Cutting guanine into fragments: lower bounds in the Hubbard model

The molecule is C₅H₅N₅O, with the SMILES NC1=NC2=C(N=CN2)C(=O)N1. Its 11 heavy atoms, numbered in that order, have one π orbital each, and the 12 bonds are 1–2–…–8, 9–10, 2–11, 4–8, 5–9 and 9–11. The Hamiltonian is H = −t Σ hᵢⱼ + Σ εᵢnᵢ + U Σ nᵢ↑nᵢ↓, where hᵢⱼ = Σσ (c†ᵢσ cⱼσ + h.c.) hops along a bond. Here t = 1 and U = 6, so energies are in units of t. The site energy εᵢ is −4.5 on nitrogens 1, 8 and 11, −0.5 on nitrogens 3 and 6, −1 on oxygen 10, and 0 elsewhere.

We bound E₀, the lowest energy of this finite lattice model with 14 π electrons, using interacting pieces of at most six atoms.

Bounds are rounded outwards (lower ones down, upper ones up, after a tiny safety margin that can shift even round values). Gaps and percentages come from the printed numbers.

From above, the best determinant found, which breaks spin symmetry with |n↑ − n↓| up to 0.93, gives −14.361 and a Lanczos vector of spin 0 over 108,900 determinants gives E₀ ≤ −15.335, with a hopping energy of −8.26. For a lower bound, put xᵢ = nᵢ − 1 and qᵢ = xᵢ²/2. Since Σxᵢ = 3, the on-site terms equal 6Σqᵢ − 4.5x₁ − 0.5x₃ − 0.5x₆ − 4.5x₈ − x₁₀ − 4.5x₁₁ − 6.5, and any multiple μ(Σxᵢ − 3) can be subtracted. If H is cut into pieces, E₀ is at least the sum of their lowest eigenvalues, each taken over all electron numbers N and spins S (Anderson's bound).

Start with the pentagons and hexagons with linking pieces. A linking piece is a bond that those rings miss, with its neighbours if that makes at most six. Each term is shared equally among those of the four pieces that contain it. Here μ = 0.6, which leaves a constant of −4.7.

piece | how many | N, S | energy ≥
−h₁₂ − 0.5(h₂₃ + h₂,₁₁) + 6q₁ + 3(q₂ + q₃) + 2q₁₁ − 5.1x₁ − 0.3x₂ − 0.55x₃ − 1.7x₁₁ | 1 | 6, 0 | −3.520
−0.5(h₂₃ + h₂,₁₁ + h₄₅ + h₅₉ + h₉,₁₁) − h₃₄ + 3(q₂ + q₃ + q₄ + q₉) + 2(q₅ + q₁₁) − 0.3(x₂ + x₄ + x₉) − 0.55x₃ − 0.2x₅ − 1.7x₁₁ | 1 | 7, 1/2 | −2.517
−0.5h₄₅ − (h₄₈ + h₅₆ + h₆₇ + h₇₈) + 3q₄ + 2q₅ + 6(q₆ + q₇ + q₈) − 0.3x₄ − 0.2x₅ − 1.1x₆ − 0.6x₇ − 5.1x₈ | 1 | 6, 0 | −4.112
−0.5(h₅₉ + h₉,₁₁) − h₉,₁₀ + 2(q₅ + q₁₁) + 3q₉ + 6q₁₀ − 0.2x₅ − 0.3x₉ − 1.6x₁₀ − 1.7x₁₁ | 1 | 5, 1/2 | −1.756

So E₀ ≥ −4.7 − 3.520 − 2.517 − 4.112 − 1.756 = −16.605. The pieces' ground states disagree: ⟨h₂₃⟩ is 0.47 in {2, 3, 4, 5, 9, 11} but 1.17 in {1, 2, 3, 11} (the trial state has 1.07), and ⟨q₅⟩ is 0.026 in {5, 9, 10, 11} but 0.116 in {4, 5, 6, 7, 8} (the trial state has 0.084). Moving a little of a term to the piece where it contributes the higher energy raises the sum.

The next table tunes the shares, then adds a free-electron piece that spans the whole graph (its minimum is −Σ|one-electron levels|), and then lets overlapping pieces trade terms Sᵢ·Sⱼ, xᵢxⱼ and longer hops that cancel in the sum. Each entry has its own tuned μ. A piece that lies inside a larger one is dropped.

pieces | how many | atoms in each | equal | tuned | free piece | trades | gap/hopping energy | seconds
bonds | 12 | 2 | −20.700 | −19.881 | −18.646 | −18.646 | 40% | 1.6
stars (an atom and its neighbours) | 9 | 3–4 | −17.488 | −16.352 | −16.352 | −16.113 | 9.4% | 4.8
connected triples | 17 | 3 | −18.247 | −16.918 | −16.917 | −16.697 | 16% | 9.5
pentagons and hexagons with linking pieces | 4 | 4–6 | −16.603 | −16.021 | −16.021 | −15.935 | 7.3% | 9.9
connected sets of four | 26 | 4 | −17.613 | −16.125 | −16.125 | −15.882 | 6.6% | 40
bonds with all their neighbours | 10 | 4–6 | −16.980 | −15.761 | −15.761 | −15.577 | 2.9% | 38

For the bonds with all their neighbours, the three steps remove 74%, 0% and 11% of the equal shares' gap. The connected sets of four end above the pentagons and hexagons with linking pieces, although the latter have up to six atoms.

Here is a whole certificate on the bonds with all their neighbours, with the shares from the column “tuned” rounded. Here μ = 0.56, which leaves a constant of −4.82. A piece's slack is its mean in the trial state less its bound.

piece | copies | N, S | energy ≥ | slack
−(h₁₂ + h₂₃) − 0.58h₂,₁₁ − 0.56h₃₄ + 3.29q₁ + 5.99q₂ + 5.5q₃ + 0.12q₄ + 2.22q₁₁ − 3.7x₁ − 0.47x₂ − 0.9x₃ + 0.01x₄ − 1.42x₁₁ | 1 | 6, 0 | −3.556 | 0.082
2.71q₁ + 0.01(q₂ + q₁₁) − 1.36x₁ − 0.01x₁₁ | 1 | 5, 1/2 | −0.011 | 0.003
0.01(q₃ + q₄) | 1 | 2, 0 or 2, 1 | −0.001 | 0.003
−0.42h₂,₁₁ − 0.29h₅₉ − 0.56h₉,₁₀ − 0.79h₉,₁₁ + 0.01q₅ + 3.41q₉ + 3.22q₁₀ + 3.46q₁₁ − 0.09x₂ − 0.01x₅ − 0.32x₉ − 0.86x₁₀ − 3.48x₁₁ | 1 | 6, 0 | −2.506 | 0.043
−0.15h₃₄ − 0.38h₄₅ − 0.21h₄₈ − 0.18h₅₆ − 0.16h₅₉ + 0.2q₃ + 1.95q₄ + 2.2q₅ + 0.21q₆ + 0.66q₈ + 0.08q₉ − 0.04x₃ − 0.15x₄ − 0.16x₅ − 0.07x₆ − 0.45x₈ − 0.03x₉ | 1 | 8, 0 | −0.571 | 0.083
−0.29h₃₄ − 0.3h₄₅ − 0.79h₄₈ − 0.4h₇₈ + 0.29q₃ + 3.62q₄ + 0.26q₅ + 0.1q₇ + 3.39q₈ − 0.12x₃ − 0.33x₄ − 0.06x₅ − 0.05x₇ − 3.31x₈ | 1 | 6, 1 | −2.227 | 0.092
−0.09(h₄₅ + h₆₇) − 0.14h₅₆ − 0.07h₅₉ + 0.11q₄ + 0.92q₅ + 0.75q₆ + 0.25q₇ + 0.06q₉ − 0.03x₄ − 0.1(x₅ + x₇) − 0.2x₆ − 0.02x₉ | 1 | 6, 0 | −0.184 | 0.024
−0.23h₄₅ − 0.22h₅₆ − 0.48h₅₉ − 0.44h₉,₁₀ − 0.21h₉,₁₁ + 0.19q₄ + 2.64q₅ + 0.26q₆ + 2.45q₉ + 2.78q₁₀ + 0.31q₁₁ − 0.06x₄ − 0.22x₅ − 0.09x₆ − 0.19x₉ − 0.7x₁₀ − 0.15x₁₁ | 1 | 7, 1/2 | −0.694 | 0.068
0.01(q₇ + q₈) − 0.01x₈ | 1 | 3, 1/2 | −0.006 | 0.002
−0.46h₅₆ − 0.91h₆₇ − 0.6h₇₈ − 0.03q₅ + 4.78q₆ + 5.64q₇ + 1.94q₈ − 0.01x₅ − 0.7x₆ − 0.41x₇ − 1.29x₈ | 1 | 5, 1/2 | −1.200 | 0.040

So E₀ ≥ −4.82 − 3.556 − 0.011 − 0.001 − 2.506 − 0.571 − 2.227 − 0.184 − 0.694 − 0.006 − 1.200 = −15.776. The slacks add up to 0.440, which is this certificate's gap up to rounding, and 21% of that lies in the piece on {3, 4, 5, 7, 8}. The best entry in the table of all the cuts gives −15.577 ≤ E₀ ≤ −15.335.